Cutting a 4×4 torus into fragments: lower bounds in the Hubbard model

The 16 sites have one orbital each, and the 32 bonds are 1–2–3–4, 5–6–7–8, 9–10–11–12, 13–14–15–16, 1–4, 1–5, 1–13, 2–6, 2–14, 3–7, 3–15, 4–8, 4–16, 5–8, 5–9, 6–10, 7–11, 8–12, 9–12, 9–13, 10–14, 11–15, 12–16 and 13–16. The Hamiltonian is H = −t Σ hᵢⱼ + U Σ nᵢ↑nᵢ↓, where hᵢⱼ = Σσ (c†ᵢσ cⱼσ + h.c.) hops along a bond. Here t = 1 and U = 8, so energies are in units of t.

We bound E₀, the lowest energy of this finite lattice model with eight electrons, using interacting pieces of at most six sites.

Bounds are rounded outwards (lower ones down, upper ones up, after a tiny safety margin that can shift even round values), unless marked “about”. Gaps and percentages come from the printed numbers.

From above, the best determinant found, which breaks spin symmetry with |n↑ − n↓| up to 0.43, gives −13.999 and a matrix-product state of bond dimension 200 gives E₀ ≤ −16.377, with a hopping energy of −17.9. For a lower bound, put xᵢ = nᵢ − 1 and qᵢ = xᵢ²/2. Since Σxᵢ = −8, the on-site terms equal 8Σqᵢ − 32, and any multiple μ(Σxᵢ + 8) can be subtracted. If H is cut into pieces, E₀ is at least the sum of their lowest eigenvalues, each taken over all electron numbers N and spins S (Anderson's bound).

Start with the squares. Each term is shared equally among those of the 24 pieces that contain it. Here μ = −4.8, which leaves a constant of 6.4. Like pieces share a row.

piece | how many | N, S | energy ≥
−(1/3)(h₁₂ + h₁₄ + h₂₃ + h₃₄) + (4/3)(q₁ + q₂ + q₃ + q₄) + 0.8(x₁ + x₂ + x₃ + x₄) | 24 | 2, 0 | −1.4062

So E₀ ≥ 6.4 − 24×1.4062 = −27.3488.

The next table tunes the shares, then adds a free-electron piece that spans the whole graph (its minimum is −Σ|one-electron levels|), and then lets overlapping pieces trade terms Sᵢ·Sⱼ, xᵢxⱼ and longer hops that cancel in the sum. Each entry has its own tuned μ.

pieces | how many | sites in each | equal | tuned | free piece | trades | gap/hopping energy | seconds
bonds | 32 | 2 | −32.01 | −32.01 | −20.01 | −20.01 | 20% | 0.3
stars (a site and its neighbours) | 16 | 5 | −25.90 | −23.26 | −19.95 | −19.15 | 15% | 1.4
connected triples | 96 | 3 | −28.64 | −27.55 | −20.01 | −20.01 | 20% | 0.6
squares | 24 | 4 | −27.35 | −27.35 | −20.01 | −20.01 | 20% | 0.7
connected sets of four | 280 | 4 | −28.92 | −27.11 | −20.01 | −19.87 | 20% | 2.2
fused squares (joined in pairs where they share a bond) | 96 | 6 | −22.87 | −21.74 | −19.90 | −18.87 | 14% | 6.6

For the fused squares, the three steps remove 17%, 28% and 16% of the equal shares' gap. Without the free piece, the tuned bonds, stars, connected triples, squares, connected sets of four and fused squares do worse than simply dropping U, which gives about −20.00.

Here is a whole certificate on the stars, with the shares from the column “trades” rounded. Here μ = −5.24, which leaves a constant of 9.92. Copies are images under the symmetries of H. A piece's slack is its mean in the symmetry-averaged trial state less its bound.

piece | copies | N, S | energy ≥ | slack
−0.4(h₁₂ + h₂₃ + h₂₆ + h₂,₁₄) + 0.1(h₁₃ + h₁₆ + h₁,₁₄ + h₃₆ + h₃,₁₄ + h₆,₁₄) + 0.33(q₁ + q₃ + q₆ + q₁₄) + 6.68q₂ + 0.26(x₁ + x₃ + x₆ + x₁₄) + 3.81x₂ | 16 | 4, 2 | −1.234 | 0.137
−0.2(h₁₂ + h₁₃ + h₁₄ + h₁₅ + h₁₆ + h₁₈ + h₁₉ + h₁,₁₃ + h₁,₁₄ + h₁,₁₆ + h₂₃ + h₂₄ + h₂₅ + h₂₆ + h₂₇ + h₂,₁₀ + h₂,₁₃ + h₂,₁₄ + h₂,₁₅ + h₃₄ + h₃₆ + h₃₇ + h₃₈ + h₃,₁₁ + h₃,₁₄ + h₃,₁₅ + h₃,₁₆ + h₄₅ + h₄₇ + h₄₈ + h₄,₁₂ + h₄,₁₃ + h₄,₁₅ + h₄,₁₆ + h₅₆ + h₅₇ + h₅₈ + h₅₉ + h₅,₁₀ + h₅,₁₂ + h₅,₁₃ + h₆₇ + h₆₈ + h₆₉ + h₆,₁₀ + h₆,₁₁ + h₆,₁₄ + h₇₈ + h₇,₁₀ + h₇,₁₁ + h₇,₁₂ + h₇,₁₅ + h₈₉ + h₈,₁₁ + h₈,₁₂ + h₈,₁₆ + h₉,₁₀ + h₉,₁₁ + h₉,₁₂ + h₉,₁₃ + h₉,₁₄ + h₉,₁₆ + h₁₀,₁₁ + h₁₀,₁₂ + h₁₀,₁₃ + h₁₀,₁₄ + h₁₀,₁₅ + h₁₁,₁₂ + h₁₁,₁₄ + h₁₁,₁₅ + h₁₁,₁₆ + h₁₂,₁₃ + h₁₂,₁₅ + h₁₂,₁₆ + h₁₃,₁₄ + h₁₃,₁₅ + h₁₃,₁₆ + h₁₄,₁₅ + h₁₄,₁₆ + h₁₅,₁₆) + 0.39(x₁ + x₂ + x₃ + x₄ + x₅ + x₆ + x₇ + x₈ + x₉ + x₁₀ + x₁₁ + x₁₂ + x₁₃ + x₁₄ + x₁₅ + x₁₆) | 1 | free | −9.561 | 0.812

So E₀ ≥ 9.92 − 16×1.234 − 9.561 = −19.385. The slacks of all copies add up to 3.004, which is this certificate's gap up to rounding, and 73% of that lies in the piece on {1, 2, 3, 6, 14} and its images. The best entry in the table of all the cuts gives −18.87 ≤ E₀ ≤ −16.377.